Closed-form bounds for an acyclic C₁₁H₁₃ radical in the Hubbard model

The molecule is C₁₁H₁₃, with the SMILES [CH2]C(=C)C=C(C=C)C(=C)C=C. Its 11 carbons, numbered in that order, have one π orbital each, and the 10 bonds are 1–2–3, 4–5–6–7, 8–9, 10–11, 2–4, 5–8 and 8–10. The Hamiltonian is H = −t Σ hᵢⱼ + U Σ nᵢ↑nᵢ↓, where hᵢⱼ = Σσ (c†ᵢσ cⱼσ + h.c.) hops along a bond. Here t = 1 and U = 6, so energies are in units of t.

We bracket E₀, the lowest energy of this finite lattice model with 11 π electrons, from the bond graph and its spectrum. Working figures are rounded, while bounds come from interval arithmetic.

Bounds are rounded outwards (lower ones down, upper ones up), and working figures to the nearest. Gaps and percentages come from the printed bounds.

The graph is bipartite, with the six atoms 1, 3, 4, 6, 8 and 11 on one sublattice and five on the other, so by Lieb's theorem the ground state has spin 1/2. Its adjacency matrix A has one zero eigenvalue, and the others are ±x, where y = x² solves y⁵ − 10y⁴ + 33y³ − 42y² + 18y − 2 = 0. So x = 2.1796, 1.6958, 1.3023, 0.7126 and 0.4123. Dropping the repulsion gives E₀ ≥ −2Σx ≥ −12.606.

At half filling the repulsion equals 3Σ(nᵢ − 1)². Give each atom all of its repulsion and half of each hop. Its d neighbours act as one orbital with hopping √d/2, so that star's lowest energy is 1.5 − √(2.25 + d). With five of degree 1, three of degree 2 and three of degree 3, E₀ ≥ −5×0.3028 − 3×0.5616 − 3×0.7913 = −5.5727.

Langer and Mattis's bound splits H − 16.5 by spin, into two copies of Tσ + 1.5Σsᵢ(nᵢσ − ½), where Tσ is one spin's hopping and sᵢ = 2nᵢ,−σ − 1 = ±1 is conserved. With s the diagonal matrix of those signs, each is at least −½tr√(A² + 2.25 − 1.5(As + sA)). Changing sign on one sublattice reverses only the last term, so by concavity it can be dropped:
E₀ ≥ 16.5 − tr√(A² + 2.25) ≈ 16.5 − 2(2.6459 + 2.2640 + 1.9865 + 1.6607 + 1.5556) − 1.5 = −5.2254, and the certified bound is E₀ ≥ −5.226.

Counting closed walks avoids the eigenvalues. From tr A² = 20, Jensen's inequality gives E₀ ≥ 16.5 − 11√(20/11 + 2.25) ≥ −5.687. The graph has 10 bonds, 12 two-bond paths, 12 three-bond paths and three three-armed stars, so tr A⁴ = 2×10 + 4×12 = 68 and tr A⁶ = 2×10 + 12×12 + 6×12 + 12×3 = 272. The Gauss rule with these moments of y = x² has nodes at the roots of 29y² − 136y + 68, 0.569 and 4.121, with weights 7.131 and 3.869. It can only overestimate √(y + 2.25), whose fourth derivative is negative, so E₀ ≥ −5.239, which recovers 97% of the 0.461 that Jensen lost.

For upper bounds, let the two spins fill the negative levels of −A with opposite staggered potentials ±Δ. At Δ = 2.7, with ω = √(x² + Δ²), each eigenvalue ±x contributes −x²/ω to the hopping energy and Δ/ω to the total staggered moment.

x | eigenvalues | ω | x²/ω | Δ/ω
2.1796 | 2 | 3.4700 | 1.3691 | 0.7781
1.6958 | 2 | 3.1884 | 0.9019 | 0.8468
1.3023 | 2 | 2.9977 | 0.5658 | 0.9007
0.7126 | 2 | 2.7925 | 0.1818 | 0.9669
0.4123 | 2 | 2.7313 | 0.0622 | 0.9885
0.0000 | 1 | 2.7000 | 0.0000 | 1.0000

The hopping energy is −6.1616, and the moment per atom is m = 0.90564. Each atom's double occupancy is (1 − mᵢ²)/4, and uneven moments only lower the total, so this spin-density wave's repulsion is at most 16.5(1 − m²) ≈ 2.9670, and E₀ ≤ −3.194. A self-consistent unrestricted determinant reaches −3.222, with |n↑ − n↓| = 0.95 (1, 3, 9), 0.94 (7, 11), 0.90 (4), 0.89 (6, 10), 0.85 (5) and 0.84 (2, 8) on the atoms in brackets.

A product of singlets puts the two-electron ground state on 2–3, 4–5, 6–7, 8–9 and 10–11 (3 − √13 = −0.6056 each), and leaves one electron on atom 1. The other five bonds average to zero, so E₀ ≤ −3.027.

With the unrestricted determinant, −5.226 ≤ E₀ ≤ −3.222, a gap of 62% of that state's binding energy from separate atoms. The ground state is also a trial state at any other U′, with energy E₀ + (U′ − 6)D, where D = Σ⟨nᵢ↑nᵢ↓⟩. Langer and Mattis's bound is −8.836 at U′ = 2 and −1.937 at U′ = 20, so (−1.937 + 3.222)/14 ≤ D ≤ (−3.222 + 8.836)/4. The mean double occupancy D/11 therefore lies between 0.008 and 0.128.